Rotational levels of ¹³³Cs⁶³Cu up to J = 80

For the ¹Σ⁺ state of ¹³³Cs⁶³Cu, let ρ = r/(3.25 Å) > 0 be the scaled bond length and z = 1 − 1/ρ. At rotational quantum number J, in cm⁻¹,

H_J = 0.03737(−d²/dρ² + J(J + 1)/ρ²) + V, V = 63400z² − 7000z³ − 44000z⁴ − 87000z⁵ + 830000z⁶.

The constant B = 0.03737 belongs to the reduced mass 42.708 u. V was fitted to CCSD(T)/def2-TZVPP energies from 2.82 to 3.78 Å (rms error 0.3 cm⁻¹ about its unrounded minimum) and made to keep a single well outside that range; the rounded numbers define H_J.

Bound the lowest eigenvalue E(J) for J ≤ 80, and the rotational constant B₀ = 0.03737⟨1/ρ²⟩ of the J = 0 state. All claims are about this model, not about experiment.

Bounds, including the coefficients of linear ones, the range of B₀'s percentage change and any figure marked "at least", are rounded outwards (lower ones down, upper ones up). Gaps and percentages come from the printed numbers.

By Sturm's theorem V ≥ 60740(z − 3×10⁻⁵)² − 0.002 for all z < 1. The right side is Kratzer's potential, 60740/ρ² − 121476.4/ρ + 60736.35. Its 1/ρ² term joins the centrifugal one, leaving a Coulomb problem at any J. With g = 60740/0.03737 = 1625367.94 and n = ½ + √(g + (J + ½)²),

E(J) ≥ 60740·0.99997²·(1 − g/n²) − 0.002.

At J = 0, n = 1275.399287 and E ≥ 47.61; at J = 80, n = 1277.938136 and E ≥ 288.51. The curve 60700z², also under V and with its own g = 1624297.56, gives a lower bound β on the next level when n is raised by 1.

Trial functions ρ^p exp(−bρ) have rational moments. For J = 0 take p = 1301.1 and b = 1300, so that (2602.2 − k)⟨zᵏ⁺¹⟩ = (2.2 − 2k)⟨zᵏ⟩ + k⟨zᵏ⁻¹⟩ and ⟨z⟩ = 0.000845, ⟨z²⟩ = 0.00038450296, ⟨z³⟩ = 3.841×10⁻⁷, ⟨z⁴⟩ = 4.4323×10⁻⁷, ⟨z⁵⟩ = −3.98×10⁻¹⁰ and ⟨z⁶⟩ = 8.54×10⁻¹⁰. The kinetic energy is 0.03737·1300²/2601.2 = 24.279294 and ⟨V⟩ = 24.377487 − 0.002689 − 0.019502 + 0.000035 + 0.000709. The sum ε, rounded up below, is an upper bound, and with the variance σ² Temple's lower bound is ε − σ²/(β − ε).

J | Kratzer's bound | p | b | ε | σ² | β | Temple's bound
0 | 47.61 | 1301.1 | 1300 | 48.63534 | 0.0224 | 142.63 | 48.63509
20 | 63.29 | 1301.4 | 1300 | 64.30674 | 0.0206 | 158.27 | 64.30651
40 | 108.76 | 1302.34 | 1300 | 109.78443 | 0.0189 | 203.64 | 109.78422
60 | 183.91 | 1303.9 | 1300 | 184.93988 | 0.0213 | 278.62 | 184.93964
80 | 288.51 | 1304.05 | 1298 | 289.56104 | 0.0208 | 382.98 | 289.56081

At J = 80 the gap between the bounds, relative to the rotational energy 240.9, is 0.44% with Kratzer's curve (100 ms) and 9.5×10⁻⁵% with Temple's (50 ms, given β). Mixing in the powers ρ^(p−2) to ρ^(p+2) gives [289.5609635, 289.5609636], or 4.2×10⁻⁸% (3 ms, given β, p and b), and with ρ^(p−4) to ρ^(p+4) the gap is 4.2×10⁻⁸% (5 ms). Those nine functions give 48.6352475 ≤ E(0) ≤ 48.6352476, 64.3066602 ≤ E(20) ≤ 64.3066603, 109.7843626 ≤ E(40) ≤ 109.7843627, 184.9397893 ≤ E(60) ≤ 184.9397894 and 289.5609635 ≤ E(80) ≤ 289.5609636.

H_J is linear in λ = J(J + 1), so E is a minimum of linear functions and concave in λ. It lies above the chord from λ = 0 to 6480, and below the line given by the J = 0 trial function, whose ⟨1/ρ²⟩ is 2600²/(2602.2·2601.2). For all 81 values of J at once,

48.6352 + 0.0371798λ ≤ E(J) ≤ 48.63534 + 0.0373212λ.

At J = 40 (λ = 1640) this reads 109.610072 ≤ E ≤ 109.842108. The chord loses 0.17 there, against 1.0 for Kratzer's curve.

B₀ is the slope at λ = 0, so it lies between the slopes of the chords on either side. The operator is just as well defined for the unphysical λ = ±¼. Thirteen functions give E ≥ 48.6259169712 at λ = −¼, E ≤ 48.6352475066 at 0 and E ≥ 48.6445780391 at ¼, so 0.037322130 ≤ B₀ ≤ 0.037322142. Zero-point motion thus changes the rotational constant of ¹³³Cs⁶³Cu by −0.1281% to −0.1280%. Dunham's first-order estimate, with ω = 2√(0.03737·63400) and a₁ = −7000/63400 − 2, is B + 3B²(1 + a₁)/ω = 0.0373222125, too high by at least 7.0×10⁻⁸.

Concavity also makes the rigid rotor E(0) + B₀λ an upper bound. Its certified excess, beside the usual centrifugal estimate (0.03737²/63400)λ², is:

J | excess | estimate
20 | [0.0038818, 0.0038871] | 0.00388558
40 | [0.059178, 0.059198] | 0.0592440
60 | [0.294453, 0.294499] | 0.295066
80 | [0.921686, 0.921765] | 0.92493

At J = 80 the estimate is too high by at least 0.0031.

Gaps and ratios use the printed bounds unless stated. Intermediate decimals and uncertified values are each rounded from full precision.